Free energy of the spin-½ Heisenberg ferromagnet on the NbO net with two types of bond at T = 6

The infinite NbO net has sites A, B and C in each cell (x,y,z). With a bare letter meaning cell 0, the bonds of type 1 are the translates of A–B, A–B(−1,−1,0), A–C and A–C(−1,0,−1); those of type 2 are the translates of B–C(0,1,0) and B–C(0,0,−1). Each site has Pauli matrices σ = (X, Y, Z), and H is the sum of −σᵢ·σⱼ over bonds of type 1 and −2 σᵢ·σⱼ over bonds of type 2. Bound f = −T ln tr e^(−H/T) per site.

Bounds are rounded outwards (lower ones down, upper ones up). Gaps and their scale Δ come from the printed numbers, and Δ is rounded up.

Cover the lattice with copies of a tile of N sites. The product of their Gibbs states gives Nf ≤ −T ln tr e^(−H_tile/T) + ⟨cut bonds⟩ (Gibbs–Bogoliubov). For a lower bound, put bonds related by H's symmetries in one class, and divide each coupling in the tile by the share of its class that the tiles keep. H is then the mean of that tiling's symmetric images, and as f is concave in H, Nf is at least the scaled tile's free energy.

The tile 1 = A, 2 = B, 3 = C(0,1,0) has these levels.
total spin 1/2: 3 − 2√3, 3 + 2√3
total spin 3/2: −3
The trace is 4e^(1/2) + 2e^(0.0774) + 2e^(−1.0774) ≈ 9.437, and the cut bonds average zero, so f ≤ −4.4892. Scaling 1–2 by 4 and 2–3 by 2 makes the trace 4e^(4/3) + 2 + 2e^(−8/3) ≈ 17.3136, so f ≥ −5.7030.

The tile 1 = B(0,−1,−1), 2 = A(0,0,−1), 3 = C(0,0,−1), 4 = A, 5 = B, 6 = C(0,1,0), repeated by (1,0,0), (0,1,0) and (0,0,2), has these levels.
total spin 0: the characteristic polynomial has the factor E⁴ − 20E³ + 64E² + 320E − 768, and the levels are −3.590, 2.044, 4, 7.397, 14.150
total spin 1: −5.011, −3.105, −2.206, −1.101, 1.707, 3.117, 8.391, 8.498, 13.708
total spin 2: the characteristic polynomial has the factor E³ + 4E² − 56E − 256, and the levels are −6.616, −2 − 2√3, −5.049, −2 + 2√3, 7.664
total spin 3: −8
With them unrounded, the trace is 7e^(4/3) + 5e^(1.10) + 5e^(0.91) + 5e^(0.84) + 3e^(0.84) + … ≈ 100.09, so f ≤ −4.6060. Scaling 1–3, 3–5, 5–6 by 4/3 and 2–3, 4–5 by 4 makes the trace 7e^(8/3) + 5e^(2.25) + 3e^(1.87) + 5e^(1.62) + e^(1.60) + … ≈ 246.138, so f ≥ −5.5059.

These are the bounds from the tiles found to keep the most squared coupling, with times that leave out that search.
N | bonds kept | f ≥ | f ≤ | time
3 | 2 of 6 | −5.7030 | −4.4892 | 0.02 s
6 | 5 of 12 | −5.5059 | −4.6060 | 0.02 s
9 | 8 of 18 | −5.4816 | −4.6470 | 0.09 s
12 | 14 of 24 | −5.2415 | −4.6761 | 3 s

Now order the sites by z, then y, then x, then letter. Give each a shield, a few earlier sites, and let h be its bonds to earlier sites. By strong subadditivity, f is at least the mean over sites of ⟨h⟩ − T[S(site and shield) − S(shield)]. Each term alone is at least −T ln λmax(R), where R is e^(−h/T) traced over the site.
A has the earlier neighbours B(−1,−1,0), C(−1,0,−1), and R has eigenvalues 2.000, 2.203 (×3). Its shield then grows by B(0,−1,0), C(0,0,−1), C(0,1,−1), C(−1,0,0).
B has the earlier neighbours A, C(0,0,−1), and R has eigenvalues 2.062, 2.458 (×3). Its shield then grows by C(0,1,−1), B(−1,0,0), C(1,1,−1), C(−1,1,−1).
C has the earlier neighbours A, B(0,−1,0), and R has eigenvalues 2.062, 2.458 (×3). Its shield then grows by C(−1,0,0), C(0,−1,0), C(−1,−1,0), B.
So −2 ln(2.203 × 2.458 × 2.458) gives f ≥ −5.18. The Markov entropy decomposition instead minimizes that mean over density matrices that agree wherever their images under H's symmetries overlap, with shields grown to k sites. Its gap to the best tiling's f ≤ −4.6761 is given relative to Δ = 0.806, the most that the best lower bound lets f lie below −T ln 2.
k | unknown averages | f ≥ | gap/Δ | time
2 | 4 | −5.1510 | 59% | 0.2 s
3 | 20 | −5.0031 | 41% | 0.4 s
4 | 58 | −4.9862 | 38% | 0.9 s
5 | 263 | −4.9688 | 36% | 4 s
6 | 1011 | −4.9644 | 36% | 26 s

These are some uncertified averages in the density matrices that attain those bounds, with a dash where none of them holds the sites.
average | k = 2 | k = 3 | k = 6
⟨XX⟩ on A, B | 0.203 | 0.153 | 0.134
⟨XX⟩ on B, C(0,1,0) | 0.234 | 0.233 | 0.223
⟨ZZ⟩ on A, B(0,−1,0) | 0.323 | 0.137 | 0.048
⟨ZZ⟩ on B(−1,−1,0), C(−1,0,−1) | 0.333 | 0.073 | 0.030
⟨ZZ⟩ on B(−1,−1,0), B(0,−1,0) | – | 0.066 | 0.024
⟨ZZ⟩ on C(−1,0,−1), B(0,−1,0) | – | 0.327 | 0.026
⟨ZZ⟩ on A, C(0,1,−1) | – | 0.224 | 0.028
⟨ZZ⟩ on B(0,−1,0), C(−1,0,0) | – | 0.110 | 0.040

For comparison, the high-temperature series −T ln 2 − 6T⁻¹ + (20/3)T⁻² + 27T⁻³ is no bound. It is set beside the bounds on f here.
T | k = 4 ≥ | tiles ≤ | series
24 | −16.875 | −16.793 | −16.872
12 | −8.774 | −8.614 | −8.756
6 | −4.987 | −4.676 | −4.849
3 | −3.448 | −2.876 | −2.339
3/2 | −2.963 | −2.118 | 5.923